At which order in the interaction does each density-matrix bound fail? The penta-2,4-dieniminium ion (C₅H₈N⁺), (8e, 8o)

The model geometry is planar Cs, with these bond lengths in Å: C1–C2 1.34; C2–C3 1.42; C3–C4 1.37; C4–C5 1.40; C5–N 1.30; C1–H1 1.08; C1–H2 1.08; C2–H3 1.08; C3–H4 1.08; C4–H5 1.08; C5–H6 1.09; N–H7 1.01; N–H8 1.01. Angles: C4–C3–C2 124°, C1–C2–C3 122°, C5–C4–C3 122°, N–C5–C4 124°, H4–C3–C2 117°, H3–C2–C3 118°, H5–C4–C3 119°, H1–C1–C2 122°, H2–C1–C2 122°, H6–C5–C4 119°, H7–N–C5 121°, H8–N–C5 122°. Dihedrals: C4–C3–C2–C1 180°, C5–C4–C3–C2 180°, N–C5–C4–C3 180°, H1–C1–C2–C3 180°, H7–N–C5–C4 0°. H is the Coulomb Hamiltonian of 8 electrons in the 8 active orbitals of a ¹A′ CASSCF/6-31G solution, with 18 inner orbitals (18 a′) kept full. The orbitals listed are the canonical Hartree–Fock orbitals of this H. This finite model is defined by its integrals in double precision, and its lower bounds say nothing about the continuum.

Orbitals (Cs labels; main atomic weights):
1 (a′): σ(C3–C4); C3 2p 39%, C4 2p 37%
2 (a″): π(C5–N); N 2p 54%, C5 2p 33%
3 (a″): π(C–C); C3 2p 30%, C2 2p 28%, C4 2p 17%
4 (a″): π(C1–C2); C4 2p 31%, C1 2p 29%, C2 2p 24%
5 (a″): mixed π; C3 2p 32%, C1 2p 29%, C5 2p 16%
6 (a″): π*(C–C, C–N); C2 2p 28%, C5 2p 27%, C1 2p 23%
7 (a″): π*(C–C); C4 2p 27%, C3 2p 27%, C5 2p 17%
8 (a′): σ*(C3–C4); C3 2p 28%, C4 2p 27%, C4 2s 22%

The determinant Φ with occupations |22220000⟩ lies at −248.1031 hartree. E is H's lowest singlet eigenvalue, in millihartree (mEh) from there, and −E will be called the correlation energy. Now let F be Φ's Fock operator and H(λ) = F + λ(H − F), with integrals again in double precision. E(λ) is its lowest singlet eigenvalue minus ⟨Φ|H(λ)|Φ⟩. How do the lower bounds on E(λ)/λ² depend on λ?

Energy bounds are rounded outwards (lower ones down, upper ones up). The gaps and percentages that follow come from the printed numbers.

⟨H⟩ is linear in the one- and two-electron density matrices (the moments), so its minimum under conditions that every state obeys is a lower bound, here certified in interval arithmetic. The minimizing moments are called the optimum. With annihilators a, occupations n = a†a and their total N, ⟨B†B⟩ ≥ 0 for any linear combination B of monomials aa (D), a†a† (Q) or a†a (G). For aaa (T1) or a†aa (T2), the three-electron terms cancel in ⟨B†B + BB†⟩ ≥ 0. The moments are spin-invariant, and obey the sum rules ⟨X(N − 8)⟩ = ⟨XS_z⟩ = 0 for X = 1 or a†a.

The orbital energies are −935, −731, −614, −494, −72, 104, 212, 664 mEh. As λ → 0, E/λ² tends to the MP2 energy. In it, moving electrons i,j → a,b gives −c(x² + y² − xy)/Δ, with the repulsion integrals x = (i,a|j,b) and y = (i,b|j,a), the rise Δ in orbital energies, and c = 1, 2 or 4 orderings of the indices. The largest terms are:
1,1 → 8,8: (1,8|1,8) = 155, so −155²/3198 = −7.5
4,4 → 5,5: (4,5|4,5) = 66, so −66²/844 = −5.2
3,4 → 5,6: (3,5|4,6) = 41 and (3,6|4,5) = 22, so −4×(41² + 22² − 41×22)/1140 = −4.4
1,3 → 5,8: (1,5|3,8) = −9 and (1,8|3,5) = −52, so −4×(9² + 52² − 9×52)/2141 = −4.3
3,3 → 5,5: (3,5|3,5) = 65, so −65²/1084 = −3.9
1,3 → 7,8: (1,7|3,8) = 12 and (1,8|3,7) = 54, so −4×(12² + 54² − 12×54)/2425 = −4.0
1,4 → 7,8: (1,7|4,8) = −11 and (1,8|4,7) = −51, so −4×(11² + 51² − 11×51)/2305 = −3.8
From unrounded integrals, all terms add up to −67.35 (uncertified).

Bounds on E/λ², from above by the numerically exact full-CI state Ψ, with each gap as a share of that correlation energy. Pauli caps each spin orbital at one electron, and – was not solved. At λ = 2, the lowest state is no longer one that resembles Φ.
λ | weight of Φ | upper | D+Pauli | DQ | DG | DQG | DQG+T1 | DQG+T1+T2
1/32 | 0.99996 | −67.966 | −70078 (103007%) | −279 (310%) | −75.28 (11%) | −72.83 (7.2%) | −68.909 (1.4%) | –
1/16 | 0.99982 | −68.604 | −35458 (51585%) | −277 (304%) | −76.06 (11%) | −73.54 (7.2%) | −69.538 (1.4%) | –
1/8 | 0.9992 | −69.9312 | −18133 (25830%) | −273 (290%) | −77.68 (11%) | −75.05 (7.3%) | −70.852 (1.3%) | −69.9320 (0.0011%)
1/4 | 0.9967 | −72.8148 | −9444 (12870%) | −266.9 (267%) | −81.26 (12%) | −78.37 (7.6%) | −73.737 (1.3%) | −72.8187 (0.0054%)
1/2 | 0.9836 | −79.7499 | −5052 (6235%) | −258.6 (224%) | −90.07 (13%) | −86.48 (8.4%) | −80.819 (1.3%) | −79.7747 (0.031%)
1 | 0.880 | −101.822 | −2785 (2635%) | −902 (786%) | −118.59 (16%) | −112.42 (10%) | −104.04 (2.2%) | −102.043 (0.22%)
2 | 0.004 | −222.351 | −1706 (667%) | −1372 (517%) | −245.1 (10%) | −232.45 (4.5%) | −226.29 (1.8%) | −223.317 (0.43%)
−1/2 | 0.9916 | −59.1333 | −7096 (11900%) | −474 (702%) | −65.32 (10%) | −63.72 (7.8%) | −60.427 (2.2%) | −59.1448 (0.019%)
−1 | 0.973 | −53.1411 | −4365 (8114%) | −2415 (4445%) | −59.64 (12%) | −58.42 (9.9%) | −54.989 (3.5%) | −53.2013 (0.11%)
seconds at λ = 1 | – | – | 0.2 | 0.2 | 0.3 | 0.3 | 0.7 | 6.3

If a gap in E goes as λᵖ, then doubling λ multiplies the gap in E/λ² by 2ᵖ⁻².
conditions | λ | p
D+Pauli | 1/32 to 1/16 | 2 + log₂(35389.396/70010.034) = 1.0
DQ | 1/32 to 1/16 | 2 + log₂(208.396/211.034) = 2.0
DG | 1/32 to 1/16 | 2 + log₂(7.456/7.314) = 2.0
DQG | 1/32 to 1/16 | 2 + log₂(4.936/4.864) = 2.0
DQG+T1 | 1/32 to 1/16 | 2 + log₂(0.934/0.943) = 2.0
DQG+T1+T2 | 1/4 to 1/2 | 2 + log₂(0.0248/0.0039) = 4.7
To judge by these couplings: D+Pauli fails already at first order; DQ, DG, DQG and DQG+T1 get the second-order (MP2) term wrong; DQG+T1+T2 has an error that falls much faster than λ².

An eigenvalue is the least value of a condition's mean square over B with coefficients of norm 1. These are uncertified, like the moments below (– if above −10⁻⁵).
λ | 1/8 | 1/4 | 1/2 | 1 | 2 | −1/2 | −1
G at the DQ optimum | −0.011 | −0.043 | −0.15 | −3.0 | −3.0 | −0.40 | −3.0
T1 at the DQG optimum | −0.00010 | −0.00044 | −0.0021 | −0.011 | −0.11 | −0.00091 | −0.0034
T2 at the DQG optimum | −0.00016 | −0.00071 | −0.0032 | −0.017 | −0.16 | −0.0015 | −0.0056

At λ = 1/4, the DQ optimum violates G, for example on orbitals 5 [mixed π], 7 [π*(C–C)] and 8 [σ*(C3–C4)]. Take B₁ = a†₇↑a₈↑ and B₂ = a†₅↑a₈↑.
rounded mean of | Ψ | DQ
B₁†B₁ = (1−n₇↑)n₈↑ = n₈↑ − n₇↑n₈↑ | 0.0004 | −0.0007
B₂†B₂ = (1−n₅↑)n₈↑ = n₈↑ − n₅↑n₈↑ | 0.0004 | −0.0008
B₁†B₂ = −n₈↑a†₅↑a₇↑ | 0.0000 | 0.0025
The last column's −0.0008 for B₂ is already impossible, and the cross term makes it worse. For B = B₁ − B₂, ⟨B†B⟩ = −0.0007 − 0.0008 − 2×0.0025 = −0.0065, against 0.0008 in Ψ.

At λ = 1/4, the DQG optimum violates T1, for example on orbitals 2 [π(C5–N)], 4 [π(C1–C2)], 6 [π*(C–C, C–N)] and 7 [π*(C–C)]. Take B₁ = a₇↑a₄↑a₂↓ and B₂ = a₆↑a₄↑a₂↓ (braces are anticommutators).
rounded mean of | Ψ | DQG
{B₁†, B₁} = n₂↓n₄↑n₇↑ + (1−n₂↓)(1−n₄↑)(1−n₇↑) = 1 − n₂↓ − n₄↑ − n₇↑ + n₂↓n₄↑ + n₂↓n₇↑ + n₄↑n₇↑ | 0.00028 | 0.00005
{B₂†, B₂} = n₂↓n₄↑n₆↑ + (1−n₂↓)(1−n₄↑)(1−n₆↑) | 0.00024 | 0.00003
{B₁†, B₂} = [n₂↓n₄↑ − (1−n₂↓)(1−n₄↑)]a†₇↑a₆↑ = −(1 − n₂↓ − n₄↑)a†₇↑a₆↑ | 0.00006 | 0.00014
In the last column the cross term's size exceeds the Cauchy–Schwarz limit √(0.00005×0.00003) = 0.00004. For B = B₁ − B₂, ⟨B†B + BB†⟩ = 0.00005 + 0.00003 − 2×0.00014 = −0.00020, against 0.00040 in Ψ.

At λ = 1/4, the DQG optimum violates T2, for example on orbitals 3 [π(C–C)], 4 [π(C1–C2)], 5 [mixed π] and 6 [π*(C–C, C–N)]. Take B₁ = a†₄↓a₅↑a₃↑ and B₂ = a†₃↓a₆↑a₃↑.
rounded mean of | Ψ | DQG
{B₁†, B₁} = n₃↑(1−n₄↓)n₅↑ + (1−n₃↑)n₄↓(1−n₅↑) = n₄↓ − n₃↑n₄↓ + n₃↑n₅↑ − n₄↓n₅↑ | 0.00081 | 0.00059
{B₂†, B₂} = n₃↑(1−n₃↓)n₆↑ + (1−n₃↑)n₃↓(1−n₆↑) | 0.00056 | 0.00025
{B₁†, B₂} = −[n₃↑ + (1−n₃↑)]a†₃↓a†₅↑a₆↑a₄↓ = −a†₃↓a†₅↑a₆↑a₄↓ | 0.00036 | 0.00046
In the last column the cross term's size exceeds the Cauchy–Schwarz limit √(0.00059×0.00025) = 0.00038. For B = B₁ − 2B₂, ⟨B†B + BB†⟩ = 0.00059 + 4×0.00025 − 4×0.00046 = −0.00025, against 0.00161 in Ψ.

At λ = 2, the DQ optimum violates G, for example on orbitals 1 [σ(C3–C4)], 3 [π(C–C)] and 5 [mixed π]. Take B₁ = a†₁↑a₃↓ and B₂ = a†₁↑a₅↓.
rounded mean of | Ψ | DQ
B₁†B₁ = (1−n₁↑)n₃↓ = n₃↓ − n₁↑n₃↓ | 0.050 | −0.048
B₂†B₂ = (1−n₁↑)n₅↓ = n₅↓ − n₁↑n₅↓ | 0.050 | −0.186
B₁†B₂ = (1 − n₁↑)a†₃↓a₅↓ | −0.004 | −0.613
The last column's −0.186 for B₂ is already impossible, and the cross term makes it worse. For B = B₁ + B₂, ⟨B†B⟩ = −0.048 − 0.186 − 2×0.613 = −1.460, against 0.092 in Ψ.

At λ = −1, the DG optimum violates Q, for example on orbitals 1 [σ(C3–C4)], 6 [π*(C–C, C–N)] and 8 [σ*(C3–C4)]. Take B₁ = a†₈↑a†₈↓, B₂ = a†₆↑a†₆↓ and B₃ = a†₁↑a†₁↓.
rounded mean of | Ψ | DG
B₁†B₁ = (1−n₈↑)(1−n₈↓) = 1 − n₈↑ − n₈↓ + n₈↑n₈↓ | 0.9924 | 0.9921
B₂†B₂ = (1−n₆↑)(1−n₆↓) = 1 − n₆↑ − n₆↓ + n₆↑n₆↓ | 0.9920 | 0.9897
B₃†B₃ = (1−n₁↑)(1−n₁↓) = 1 − n₁↑ − n₁↓ + n₁↑n₁↓ | 0.0017 | 0.0017
B₁†B₂ = a₈↓a₈↑a†₆↑a†₆↓ = a†₆↑a†₆↓a₈↓a₈↑ | 0.0004 | 0.0022
B₁†B₃ = a₈↓a₈↑a†₁↑a†₁↓ = a†₁↑a†₁↓a₈↓a₈↑ | 0.0399 | 0.0441
B₂†B₃ = a₆↓a₆↑a†₁↑a†₁↓ = a†₁↑a†₁↓a₆↓a₆↑ | 0.0038 | 0.0384
For B = B₁ + B₂ − 17B₃, the last column gives ⟨B†B⟩ = 0.9921 + 0.9897 + 289×0.0017 + 2×0.0022 − 34×0.0441 − 34×0.0384 = −0.3275, against 0.9907 in Ψ.

The DQ gap is 48 times the DG gap with repulsion (λ = 1), and 363 times it with attraction (λ = −1).